The equation of state of the Kondo lattice model on the chain with third-neighbour bonds

Spin-½ electrons move on an infinite one-dimensional lattice. Each site i also has a localized spin ½, labelled i′. The bonds are of two types:
  α (first neighbours): j–(j+1), with t = 1
  β (third neighbours): j–(j+3), with t = −0.5
Each site has four bonds.

  H = −Σ_bonds t T_ij + Σ_sites J_K S_i·S_i′,

with T_ij = Σ_σ (c†_iσ c_jσ + h.c.), n_i = n_i↑ + n_i↓ and S_i the spin at i. Here J_K = 3. Let e(n) be the ground-state energy per site at n electrons per site. What do bounds on it prove about the chemical potential, the charge gap at n = 1 and phase separation?

Bounds are rounded outwards (lower ones down, upper ones up), and the lines' intercepts down. Percentages come from the printed numbers.

Lower bounds come from Anderson's argument. In a symmetry-averaged state equivalent terms have equal means, so one cell of H − μ Σ n_i has the same mean as any cluster operator h with the same total coefficient for each type of term. That mean is at least the lowest level of h over all particle numbers. The coefficients are optimized on the sites 0 1 3, and then on 0 2 3 4 6, there with T_ij and S_i·S_j allowed on further pairs, in 3 s a point. Upper bounds are from matrix-product states of bond dimension up to 56. The gap between the two is given relative to the energy that the upper bound gains over uncorrelated sites, filled at random so as to minimize just the on-site terms.

At n = 1, with sites numbered from 1 as listed, the coefficients on three sites round to
  h = −T_12 + 0.5 T_13 + 2.81 S_1·S_1′ + 0.19 S_2·S_2′.
With 0, 1, 2, … electrons the lowest levels are about 0.00, −2.59, −2.902, −2.906, −2.902, −2.59, 0.00. The proved minimum gives e ≥ −2.9059 ≥ −2.906.

The table's other lower bounds, including all those on 5 sites, come from separate certificates that are not shown. Unless stated otherwise, what follows uses the better lower bound in each row. Each certificate holds at every density, as a line of slope μ below e(n).
n | lower bound, 3 sites | lower bound, 5 sites | upper bound | uncorrelated sites | gap | the better bound's line
1/5 | −0.928 | −0.814 | −0.732 | −0.450 | 29% | −0.065 − 3.749n
1/4 | −1.160 | −0.996 | −0.905 | −0.563 | 27% | −0.096 − 3.603n
1/3 | −1.546 | −1.293 | −1.176 | −0.750 | 27% | −0.12 − 3.519n
1/2 | −2.077 | −1.796 | −1.674 | −1.125 | 22% | −0.496 − 2.601n
2/3 | −2.469 | −2.174 | −2.006 | −1.500 | 33% | −0.874 − 1.95n
3/4 | −2.612 | −2.324 | −2.152 | −1.688 | 37% | −1.098 − 1.635n
4/5 | −2.691 | −2.400 | −2.238 | −1.800 | 37% | −1.304 − 1.37n
1 | −2.906 | −2.553 | −2.536 | −2.250 | 5.9% | −2.553
5/4 | −2.612 | −2.324 | −2.152 | −1.688 | 37% | −4.368 + 1.635n
Exactly, e(0) = 0 and e(2) = 0.

Since e is convex, its slopes on either side of n lie between those of any chords to a lower and a higher density. The best chords give:
  n = 1/5: μ ≥ (−0.814 − 0)/0.2 ≥ −4.07 and μ ≤ (−1.674 + 0.814)/0.3 ≤ −2.86
  n = 1/4: μ ≥ (−0.996 − 0)/0.25 ≥ −3.99 and μ ≤ (−1.674 + 0.996)/0.25 ≤ −2.71
  n = 1/3: μ ≥ (−1.293 − 0)/(1/3) ≥ −3.88 and μ ≤ (−1.674 + 1.293)/(1/6) ≤ −2.28
  n = 1/2: μ ≥ (−1.796 + 0.732)/0.3 ≥ −3.55 and μ ≤ (−2.536 + 1.796)/0.5 ≤ −1.48
  n = 2/3: μ ≥ (−2.174 + 1.176)/(1/3) ≥ −3.00 and μ ≤ (−2.536 + 2.174)/(1/3) ≤ −1.08
  n = 3/4: μ ≥ (−2.324 + 1.674)/0.25 ≥ −2.60 and μ ≤ (−2.536 + 2.324)/0.25 ≤ −0.84
  n = 4/5: μ ≥ (−2.400 + 1.674)/0.3 ≥ −2.42 and μ ≤ (−2.536 + 2.400)/0.2 ≤ −0.68
  n = 1: μ ≥ (−2.553 + 2.238)/0.2 ≥ −1.58 and μ ≤ (−2.152 + 2.553)/0.25 ≤ 1.61
  n = 5/4: μ ≥ (−2.324 + 2.536)/0.25 ≥ 0.84 and μ ≤ (0 + 2.324)/0.75 ≤ 3.10
The charge gap at n = 1, the jump of the slope, is at most 1.61 + 1.58 = 3.19. Chords cannot show that it is positive.

If two densities coexist, e is linear between them. That rules out these pairs, and any that enclose them:
  0 and 1/2: mixed with weights 3/5 and 2/5, they have energy at least −0.719, but e(1/5) ≤ −0.732;
  1/4 and 3/4: mixed with weights 1/2 and 1/2, they have energy at least −1.660, but e(1/2) ≤ −1.674;
  1/3 and 1: mixed with weights 1/2 and 1/2, they have energy at least −1.923, but e(2/3) ≤ −2.006;
  4/5 and 5/4: mixed with weights 5/9 and 4/9, they have energy at least −2.367, but e(1) ≤ −2.536;
  1 and 2: mixed with weights 3/4 and 1/4, they have energy at least −1.915, but e(5/4) ≤ −2.152.

At a given μ the density minimizes e − μn. A line a + sn and a trial value Φ of e − μn then require a + (s − μ)n ≤ Φ.
  At μ = −2.5 the state with n = 1/2 reaches −0.424, so n ≥ (−0.424 + 0.120)/(−3.519 + 2.5) ≥ 0.29 and n ≤ (−0.424 + 1.304)/(−1.37 + 2.5) ≤ 0.78.
  At μ = −1.5 the state with n = 4/5 reaches −1.038, so n ≥ (−1.038 + 0.496)/(−2.601 + 1.5) ≥ 0.49 and n ≤ (−1.038 + 2.553)/(0 + 1.5) ≤ 1.01.
  At μ = −0.5 the state with n = 1 reaches −2.036, so n ≥ (−2.036 + 1.304)/(−1.37 + 0.5) ≥ 0.84 and n ≤ (−2.036 + 2.553)/(0 + 0.5) ≤ 1.04.
  At μ = 0.5 the state with n = 1 reaches −3.036, so n ≥ (−3.036 + 2.553)/(0 − 0.5) ≥ 0.96 and n ≤ (−3.036 + 4.368)/(1.635 − 0.5) ≤ 1.18.